Counting the levels of a potential that changes its power

In the continuum in three dimensions, H = −∇² + V(r) (ħ = 1, mass ½), with V(r) = 30r arctan(r). For E = 90, 70 and 50, limit the number N(ℓ) of levels below E with angular momentum ℓ, and the total Σ(2ℓ + 1)N(ℓ).

Limits and their constants are rounded outwards to the digits shown (lower ones down, upper ones up), before being turned into whole counts. The tables' limits and the percentages come from the printed numbers.

In t = ln r, N(ℓ) counts the levels of −d²/dt² − q below −λ², where λ = ℓ + ½ and q = r²(E − V). At E = 90, q = 90r² − 30r³ arctan(r), which peaks at r ≈ 1.7 and vanishes at 2.52. As q ≤ 106.97 ≤ 10.5², only ℓ ≤ 9 can count (Hardy). Each nodal interval needs its own share of ∫q₊^p dt, where q₊ = max(q, 0) (Bargmann for p = 1, otherwise Glaser–Martin–Grosse–Thirring):
∫q₊ dt ≈ 116.63, times 1/2, gives N ≤ 58.32/λ
∫q₊² dt ≈ 8436.1, times 3/16, gives N ≤ 1582/λ³
∫q₊⁴ dt ≈ 6.6753×10⁷, times 945/8192, gives N ≤ 7701000/λ⁷
∫√q₊ dt ≈ 17.369, times 2/π, gives N ≤ 11.06, as V is monotonic (Calogero–Cohn)
Solvable wells in t, with y ∝ r^b, give both limits. Morse's c + A(2y − y²) has ⌈(√A − √(λ² − c))/|b| − ½⌉ levels. A negative count means none. Interval arithmetic proves:
(a) Aimed at ℓ = 0, y = (r/1.7)² allows q ≥ 100(2y − y²), so N ≥ ⌈4.500 − λ/2⌉.
(b) Aimed at ℓ = 0, y = (r/1.7)^(3/2) allows q ≤ 110(2y − y²), so N ≤ ⌈6.493 − 2λ/3⌉.
The table has the three integral limits that depend on λ, which are to be rounded down, and the lettered ones, which are to be rounded up. Then come the range that all the limits prove, Calogero and Cohn's included, and the true N from a validated node count.
ℓ | p=1 | p=2 | p=4 | (a) | (b) | proved | N
0 | 116.7 | 12700 | 986000000 | 4.25 | 6.16 | 5–7 | 5
1 | 38.9 | 469 | 451000 | 3.75 | 5.50 | 4–6 | 5
2 | 23.4 | 102 | 12700 | 3.25 | 4.83 | 4–5 | 4
3 | 16.7 | 36.9 | 1200 | 2.75 | 4.16 | 3–5 | 4
4 | 12.96 | 17.4 | 207 | 2.25 | 3.50 | 3–4 | 3
5 | 10.7 | 9.51 | 50.6 | 1.75 | 2.83 | 2–3 | 3
6 | 8.98 | 5.77 | 15.8 | 1.25 | 2.16 | 2–3 | 2
7 | 7.78 | 3.75 | 5.77 | 0.75 | 1.50 | 1–2 | 2
8 | 6.87 | 2.58 | 2.41 | 0.25 | 0.83 | 1 | 1
9 | 6.14 | 1.85 | 1.11 | −0.25 | 0.16 | 0–1 | 0
The total, 201, is bracketed by 5 + 12 + 20 + 21 + 27 + 22 + 26 + 15 + 17 = 165 and 7 + 18 + 25 + 35 + 36 + 33 + 39 + 30 + 17 + 19 = 259. For ℓ ≤ 9, Bargmann alone allows 1100, and all the integrals 537. Numerically, as λ rises from ½, N drops at λ ≈ 2.03, 3.95, 5.82, 7.65 and 9.45. These have Σλ ≈ 28.90 and Σλ³ ≈ 1559, which are 50% and 99% of their Lieb–Thirring limits, 58.32 and 1582.

At E = 70, q = 70r² − 30r³ arctan(r), which peaks at r ≈ 1.4 and vanishes at 2.08. As q ≤ 58.96 ≤ 8.5², only ℓ ≤ 7 can count. The integrals are about 63.666, 2535.8, 6093000 and 12.794, so N ≤ 31.84/λ, 475.5/λ³, 702900/λ⁷ and 8.15.
(a) Aimed at ℓ = 0, y = (r/1.4)² allows q ≥ −0.06 + 59(2y − y²), so N ≥ ⌈3.340 − √(λ² + 0.06)/2⌉.
(b) Aimed at ℓ = 0, y = (r/1.4)^(3/2) allows q ≤ 59(2y − y²), so N ≤ ⌈4.621 − 2λ/3⌉.
ℓ | p=1 | p=2 | p=4 | (a) | (b) | proved | N
0 | 63.7 | 3810 | 90000000 | 3.06 | 4.29 | 4–5 | 4
1 | 21.3 | 141 | 41200 | 2.58 | 3.63 | 3–4 | 3
2 | 12.8 | 30.5 | 1160 | 2.08 | 2.96 | 3 | 3
3 | 9.10 | 11.1 | 110 | 1.58 | 2.29 | 2–3 | 2
4 | 7.08 | 5.22 | 18.9 | 1.08 | 1.63 | 2 | 2
5 | 5.79 | 2.86 | 4.62 | 0.58 | 0.96 | 1 | 1
6 | 4.90 | 1.74 | 1.44 | 0.08 | 0.29 | 1 | 1
7 | 4.25 | 1.13 | 0.53 | −0.42 | −0.37 | 0 | 0
The total, 84, is bracketed by 4 + 9 + 15 + 14 + 18 + 11 + 13 = 84 and 5 + 12 + 15 + 21 + 18 + 11 + 13 = 95.

At E = 50, q = 50r² − 30r³ arctan(r), which peaks at r ≈ 1.1 and vanishes at 1.63. As q ≤ 27.25 ≤ 5.5², only ℓ ≤ 4 can count. The integrals are about 29.028, 533.36, 273470 and 8.6049, so N ≤ 14.52/λ, 100.1/λ³, 31550/λ⁷ and 5.48.
(a) Aimed at ℓ = 0, y = (r/1.1)² allows q ≥ 27(2y − y²), so N ≥ ⌈2.098 − λ/2⌉.
(b) Aimed at ℓ = 0, y = (r/1.1)^(3/2) allows q ≤ 28(2y − y²), so N ≤ ⌈3.028 − 2λ/3⌉.
ℓ | p=1 | p=2 | p=4 | (a) | (b) | proved | N
0 | 29.1 | 801 | 4040000 | 1.84 | 2.70 | 2–3 | 2
1 | 9.68 | 29.7 | 1850 | 1.34 | 2.03 | 2–3 | 2
2 | 5.81 | 6.41 | 51.7 | 0.84 | 1.37 | 1–2 | 1
3 | 4.15 | 2.34 | 4.91 | 0.34 | 0.70 | 1 | 1
4 | 3.23 | 1.10 | 0.85 | −0.16 | 0.03 | 0 | 0
The total, 20, is bracketed by 2 + 6 + 5 + 7 = 20 and 3 + 9 + 10 + 7 = 29.